Borromean windows of AAAAB and its parts, in Yukawa wells

Particles move in the three-dimensional continuum at zero total momentum, with H = Σkᵢpᵢ² + gΣxᵢⱼ v(rᵢⱼ), p = −i∇ and v(r) = −exp(−r)/r. Here k = ħ²/2m is 1/5 for A and 1 for B, and x is 0.33 for AA and 1 for AB. Like particles are bosons. For AAA, AAB, AAAA, AAAB and AAAAB, numbered as written, bound the critical g above which H has negative spectrum. Which can be bound while none of their parts is?

Bounds are rounded outwards (lower ones down, upper ones up), which can only narrow a proved window. The table's ratios come from the printed bounds, and are also rounded outwards.

Counting nodes at zero energy shows that p² + gv first binds at g₀ ∈ [1.6798, 1.6799]. So a pair binds at g₀(kᵢ + kⱼ)/x, which is in [2.036, 2.037] for AA and [2.015, 2.016] for AB.
If the kinetic energy T is at least Σaᵢⱼpᵢⱼ², with each pᵢⱼ conjugate to rᵢⱼ, then H ≥ 0 for g ≤ g₀ min(a/x). The naive shares (kᵢ + kⱼ)/(number of bodies − 1) drop each pair's overall motion, and Hall and Post's (kᵢ + kⱼ)(mᵢ + mⱼ)/Σm do not. Better still, take a simplex with squared edges Dᵢⱼ, put (Dⱼₗ − Dᵢₗ)/2Dᵢⱼ of each spectator's pₗ into pᵢⱼ, match T whenever pᵢ = −pⱼ and the rest vanish, and tune D until a is nearly proportional to x. Shares and their equations are exact rationals, used unrounded, and decimals of a/x are rounded down. In the other direction, a trial state has negative energy above g = ⟨T⟩/⟨−Σxv⟩.

AAA. For AA, the naive a/x = 20/33 gives 1.018, and Hall and Post's 0.8080 gives 1.357. A Gaussian with ⟨r²⟩ ≈ 4.05 has ⟨T⟩ ≤ 0.4448 and ⟨Σxv⟩ ≤ −0.2030, so its energy is negative from g = 2.192.

AAB. For AA and AB, the naive a/x = (20/33, 3/5) gives 1.007, and Hall and Post's (1.101, 0.6545) gives 1.099. Edges D₁₂ = 8 and D₁₃ = 13 give p₁₂ = (p₁ − p₂)/2 and p₁₃ = (p₁ − p₃)/2 + (5/26)p₂. Matching needs
a₁₂ + (32/169) a₁₃ = 2/5
(1/4) a₁₂ + (250/169) a₁₃ = 6/5
so T = (14/55) p₁₂² + (169/220) (p₁₃² + p₂₃²). Now a/x ≥ (0.7713, 0.7681), and nothing binds up to 1.290. A Gaussian with ⟨r²⟩ ≈ (2.85, 4.42) has ⟨T⟩ ≤ 0.9844 and ⟨Σxv⟩ ≤ −0.4710, so its energy is negative from g = 2.091.

AAAA. For AA, the naive a/x = 0.4040 gives 0.678, and Hall and Post's 20/33 gives 1.018. A Gaussian with ⟨r²⟩ ≈ 4.05 has ⟨T⟩ ≤ 0.6671 and ⟨Σxv⟩ ≤ −0.4060, so its energy is negative from g = 1.644.

AAAB. For AA and AB, the naive a/x = (0.4040, 2/5) gives 0.671, and Hall and Post's (25/33, 9/20) gives 0.755. Edges D₁₂ = 7 and D₁₄ = 11 give p₁₂ = (p₁ − p₂)/2 and p₁₄ = (p₁ − p₄)/2 + (2/11)(p₂ + p₃). Matching needs
(3/2) a₁₂ + (49/242) a₁₄ = 2/5
(1/2) a₁₂ + (467/242) a₁₄ = 6/5
so T = (32/169) (p₁₂² + p₁₃² + p₂₃²) + (484/845) (p₁₄² + p₂₄² + p₃₄²). Now a/x ≥ (0.5737, 0.5727), and nothing binds up to 0.962. A Gaussian with ⟨r²⟩ ≈ (3.07, 4.62) has ⟨T⟩ ≤ 1.253 and ⟨Σxv⟩ ≤ −0.8036, so its energy is negative from g = 1.560.

AAAAB. For AA and AB, the naive a/x = (10/33, 3/10) gives 0.503, and Hall and Post's (0.5772, 12/35) gives 0.575. Edges D₁₂ = 13 and D₁₅ = 20 give p₁₂ = (p₁ − p₂)/2 and p₁₅ = (p₁ − p₅)/2 + (7/40)(p₂ + p₃ + p₄). Matching needs
2 a₁₂ + 0.2113 a₁₅ ≈ 0.4
(3/4) a₁₂ + 2.3669 a₁₅ ≈ 1.2
so T ≈ 0.1515 (p₁₂² + p₁₃² + p₁₄² + p₂₃² + p₂₄² + p₃₄²) + 0.4590 (p₁₅² + p₂₅² + p₃₅² + p₄₅²). Now a/x ≥ (0.4591, 0.4589), and nothing binds up to 0.770. A Gaussian with ⟨r²⟩ ≈ (3.23, 4.76) has ⟨T⟩ ≤ 1.503 and ⟨Σxv⟩ ≤ −1.203, so its energy is negative from g = 1.250.

Sums of correlated Gaussians (their number and time in brackets) give upper bounds. The last column is the critical g relative to the g at which one of the cluster's pairs first binds, so it is at most 1.
cluster | critical g ≥ | ≤, small basis | ≤, large basis | ratio
AAA | 1.357 | 1.656 (8, 0.3 s) | 1.649 (32, 3.1 s) | [0.666, 0.810]
AAB | 1.290 | 1.597 (8, 0.1 s) | 1.575 (32, 1.2 s) | [0.639, 0.782]
AAAA | 1.018 | 1.339 (6, 0.8 s) | 1.332 (28, 17 s) | [0.499, 0.655]
AAAB | 0.962 | 1.282 (6, 0.3 s) | 1.262 (28, 5.5 s) | [0.477, 0.627]
AAAAB | 0.770 | 1.062 (6, 1.7 s) | 1.050 (28, 35 s) | [0.381, 0.522]
AAA is bound with no bound part for 1.649 < g ≤ 2.036. AAB is bound with no bound part for 1.575 < g ≤ 2.015. AAAA is bound with no bound part for 1.332 < g ≤ 1.357. AAAB is bound with no bound part for 1.262 < g ≤ 1.290. AAAAB has negative spectrum before any pair does, but AAAB is only excluded up to 0.962, so which of them binds first is undecided.